A lower bound on the ²P° energy of Cs⁴⁶⁺, starting from three moments of the distance between electrons

In Cs⁴⁶⁺, N = 9 electrons move around a fixed nucleus of charge Z = 55. In atomic units their nonrelativistic Hamiltonian is H = Σ h_i + Σ 1/r_ij, with h = −½∇² − Z/r and the second sum over the 36 pairs. We bound E, the lowest energy with total spin S = 1/2, orbital angular momentum L = 1 and odd parity, in the continuum and not just in a basis set. H conserves those and the z components of S and L, so we fix them all. States and levels of H always mean those of this sector. Working is shown rounded, but the final bounds have been verified in interval arithmetic from the exact integrals. Bounds on E are rounded outwards, and the windows between them come from the printed numbers. Some other working uses unrounded values, so its last digits may not match, and a number printed as zero may only be small.

Shells and pairs
The levels of h are −Z²/2n², which is −1512.5 for the K shell (1s) and −378.125 for the L shell (2s and 2p). Call everything orthogonal to them external, or X. There h ≥ −Z²/18 = −168.1. The lowest occupation of the shells is K²L⁷, with a one-electron energy of −(15/8)Z² = −5671.875. Its only ²P° term comes from the configuration 1s² 2s² 2p⁵.

The mean of any function of r₁₂ in a pair state is a combination of the direct and exchange radial integrals F^k and G^k of its k-th Legendre component. For Z = 1 these are:
integral | r₁₂ | 1/r₁₂ | 1/r₁₂²
F⁰(1s,1s) | 35/16 | 5/8 | 2/3
F⁰(1s,2s) | 1007/162 | 17/81 | 0.09007
G⁰(1s,2s) | −896/19683 | 16/729 | 512/10935
F⁰(1s,2p) | 2549/486 | 59/243 | 0.08833
G¹(1s,2p) | −896/2187 | 112/2187 | 256/3645
F⁰(2s,2s) | 2167/256 | 77/512 | 4/105
F⁰(2s,2p) | 2001/256 | 83/512 | 17/420
G¹(2s,2p) | −837/256 | 45/512 | 3/56
F⁰(2p,2p) | 1815/256 | 93/512 | 11/210
F²(2p,2p) | −165/256 | 45/512 | 2/21

They scale as 1/Z, Z and Z². Here are the pair states at Z = 55, with the mean number of pairs that the ²P° term has in each.
pair | number | integrals | ⟨r₁₂⟩ | ⟨1/r₁₂⟩ | ⟨1/r₁₂²⟩
1s² ¹S | 1 | F⁰ | 0.03977 | 34.38 | 2017
1s2s ¹S | 1 | F⁰ + G⁰ | 0.1122 | 12.75 | 414.1
1s2s ³S | 3 | F⁰ − G⁰ | 0.1138 | 10.34 | 130.8
1s2p ¹P° | 5/2 | F⁰ + (1/3)G¹ | 0.09288 | 14.29 | 338.0
1s2p ³P° | 15/2 | F⁰ − (1/3)G¹ | 0.09784 | 12.42 | 196.4
2s² ¹S | 1 | F⁰ | 0.1539 | 8.271 | 115.2
2s2p ¹P° | 5/2 | F⁰ + (1/3)G¹ | 0.1223 | 10.53 | 176.5
2s2p ³P° | 15/2 | F⁰ − (1/3)G¹ | 0.1619 | 7.305 | 68.42
2p² ¹S | 2/3 | F⁰ + (2/5)F² | 0.1242 | 11.92 | 273.7
2p² ³P | 6 | F⁰ − (1/5)F² | 0.1313 | 9.023 | 100.8
2p² ¹D | 10/3 | F⁰ + (1/25)F² | 0.1284 | 10.18 | 170.0
The pairs 2s² ¹S and 2p² ¹S have the same symmetry. The element between them, −G¹(2s,2p)/√3, is 0.03432 for r₁₂ and −2.791 for 1/r₁₂.

The upper bound
Summed over the pairs, the repulsion is 34.38 + 12.75 + 3·10.34 + (5/2)·14.29 + (15/2)·12.42 + 8.271 + (5/2)·10.53 + (15/2)·7.305 + (2/3)·11.92 + 6·9.023 + (10/3)·10.18 = 392.4, so the hydrogenic state has the energy −5279.5. With Z − q in place of Z in its orbitals, it has −(15/8)(Z² − q²) + 7.134(Z − q). That is least at q = 1.90, and gives E ≤ −5286.2. Hydrogenic orbitals with the separate charges 54.6 for 1s, 52.9 for 2s and 51.4 for 2p, made orthogonal in order of n, give E ≤ −5289.8.

A first lower bound
Bazley's inequality says that 1/r₁₂ ≥ Π(Π r₁₂ Π)⁻¹Π for any projector Π on pair states. For each pair we may choose Π according to where the other electrons are, since that commutes with everything that acts on the pair. Take Π to project on the KK, KL or LL pair states, whichever makes the number of K electrons 2. The resulting Hamiltonian conserves the occupation of the shells. With two K electrons, each pair within the K and L shells keeps a repulsion of 1/⟨r₁₂⟩. The exception is 2s² ¹S with 2p² ¹S, whose 2 × 2 matrix has to be inverted. That gives them 6.924 and 8.579, with −1.913 between them. All other pairs keep nothing.

In K²L⁷ the repulsion kept is 25.14 + 8.913 + 3·8.784 + (5/2)·10.77 + (15/2)·10.22 + 6.924 + (5/2)·8.177 + (15/2)·6.175 + (2/3)·8.579 + 6·7.619 + (10/3)·7.786 = 315.0, which gives an energy of −5356.8. In K²L⁶X, the K and L electrons must have spin 0 or 1. Of such terms, 1s² 2s² 2p⁴ ³P keeps the least repulsion, 25.14 + 8.913 + 3·8.784 + 2·10.77 + 6·10.22 + 6.924 + 2·8.177 + 6·6.175 + (1/3)·8.579 + 4·7.619 + (5/3)·7.786 = 249.9. In the same way, each other occupation that occurs in the sector has a floor under its energy.
occupation | one-electron energy ≥ | lowest term | repulsion kept | floor
K²L⁶X | −5461.8 | 1s² 2s² 2p⁴ ³P | 249.9 | −5211.9
K²L⁵X² | −5251.7 | 1s² 2s² 2p³ ⁴S° | 192.4 | −5059.4
KL⁷X | −4327.4 | – | 0 | −4327.4
KL⁶X² | −4117.4 | – | 0 | −4117.4
L⁸X | −3193.1 | – | 0 | −3193.1
L⁷X² | −2983.0 | – | 0 | −2983.0
Of the remaining occupations that symmetry doesn't rule out, K²L⁴X³ has the lowest floor, −4898.7.
Every floor is higher, so E ≥ −5356.9.

Spending the spare energy
The other occupations have energy to spare, and we can trade it for more repulsion in the lowest one. Write V = 1/r₁₂, W = Π(Π r₁₂ Π)⁻¹Π and Q = 1 − Π. Bazley's inequality loses Δ = ΠVΠ − W. For any operator Y, expanding (1 − r₁₂Y)†V(1 − r₁₂Y) ≥ 0 gives V ≥ Y + Y† − Y†r₁₂Y. With Y = (1 − τ)W + τVΠ, that is V ≥ ΠVΠ − (1 − τ)²Δ + τ(QVΠ + ΠVQ). The last term takes the pair out of Π, and we remove it by completing a square with any κ > 0:
V ≥ ΠVΠ − (1 − τ)²Δ − τ²σ²/κ − κQ, where σ² = ΠV²Π − (ΠVΠ)².
The best τ is Δκ/(Δκ + σ²), which recovers τΔ. In return, a pair that is outside Π now attracts with strength κ. We use this only where the other electrons' shells are those of K²L⁷ less a pair in Π, with its own κ and τ for KK, KL and LL pairs, and keep Bazley's inequality elsewhere.

For example, 1s2p ³P° has Δ = 12.42 − 1/0.09784 = 2.19 and σ² = 196.4 − 12.42² = 42.2. For small κ a class of pairs recovers about κΔ²/σ². Q can be divided as well. Let a pair with both electrons external pay κ′ in place of κ. If σ′² is the share of σ² that comes from such states, then σ²/κ becomes (σ² − σ′²)/κ + σ′²/κ′. Finding σ′² takes further exact integrals, beyond the three moments. Summed over the pairs:
pairs | Δ | σ² | σ′² | Δ²/σ²
KK | 9.23 | 835 | 580 | 0.10
KL | 33.8 | 975 | 361 | 1.2
LL | 34.3 | 736 | 420 | 1.6

Each other occupation pays for every pair whose removal leaves the same shells as removing a pair from K²L⁷. Its spare energy, the height of its floor above −5356.8, has to cover both that payment and the gain in the bound.
occupation | spare energy | payment
K²L⁶X | 144.9 | 2κ_KL + 6κ_LL
K²L⁵X² | 297.5 | κ′_LL
KL⁷X | 1029 | κ_KK + 7κ_KL
KL⁶X² | 1239 | κ′_KL
L⁸X | 2164 | 8κ_KK
L⁷X² | 2374 | κ′_KK

The occupation with the least to spare for each payment is K²L⁶X. A unit of its spare energy buys at first 1.2/2 = 0.59 from KL pairs or 1.6/6 = 0.27 from LL pairs, if κ′ = κ. It pays nothing for KK pairs, so only the other occupations limit κ_KK. We optimize the prices in several forms, to two digits, and note which occupation has the least left over.
form | κ_KK | κ_KL | κ_LL | κ′_KK | κ′_KL | κ′_LL | least left over | gain
all equal | 14 | 14 | 14 | 14 | 14 | 14 | K²L⁶X | 25.8
only KK pairs | 260 | 0 | 0 | 260 | 0 | 0 | L⁸X | 6.8
only KK and KL pairs | 260 | 57 | 0 | 260 | 57 | 0 | K²L⁶X | 29.3
only KK and LL pairs | 260 | 0 | 20 | 260 | 0 | 20 | K²L⁶X | 23.4
κ′ = κ in each class | 260 | 30 | 8.4 | 260 | 30 | 8.4 | K²L⁶X | 33.7
all free | 260 | 25 | 8.5 | 2300 | 1100 | 250 | K²L⁶X | 43.7

The proof
KK pairs: σ²/κ is 255/260 + 580/2300 = 1.23, so take τ = 0.88 ≈ 9.23/(9.23 + 1.23). The loss is 0.12²·9.23 + 0.88²·1.23 = 1.09.
KL pairs: σ²/κ is 613/25 + 361/1100 = 24.9, so take τ = 0.58 ≈ 33.8/(33.8 + 24.9). The loss is 0.42²·33.8 + 0.58²·24.9 = 14.3.
LL pairs: σ²/κ is 316/8.5 + 420/250 = 38.9, so take τ = 0.47 ≈ 34.3/(34.3 + 38.9). The loss is 0.53²·34.3 + 0.47²·38.9 = 18.2.
So K²L⁷ keeps a repulsion of 392.4 − 33.7 = 358.7, for an energy of −5313.1. After paying, the lowest other floors are −5211.9 − 2·25 − 6·8.5 = −5312.9 for K²L⁶X, −5059.4 − 250 = −5309.4 for K²L⁵X² and −2983.0 − 2300 = −5283.0 for L⁷X².

Result
−5313.2 ≤ E ≤ −5289.8. The window of 23.4 is 6.0% of the hydrogenic state's repulsion, where Bazley's inequality alone left 67.1.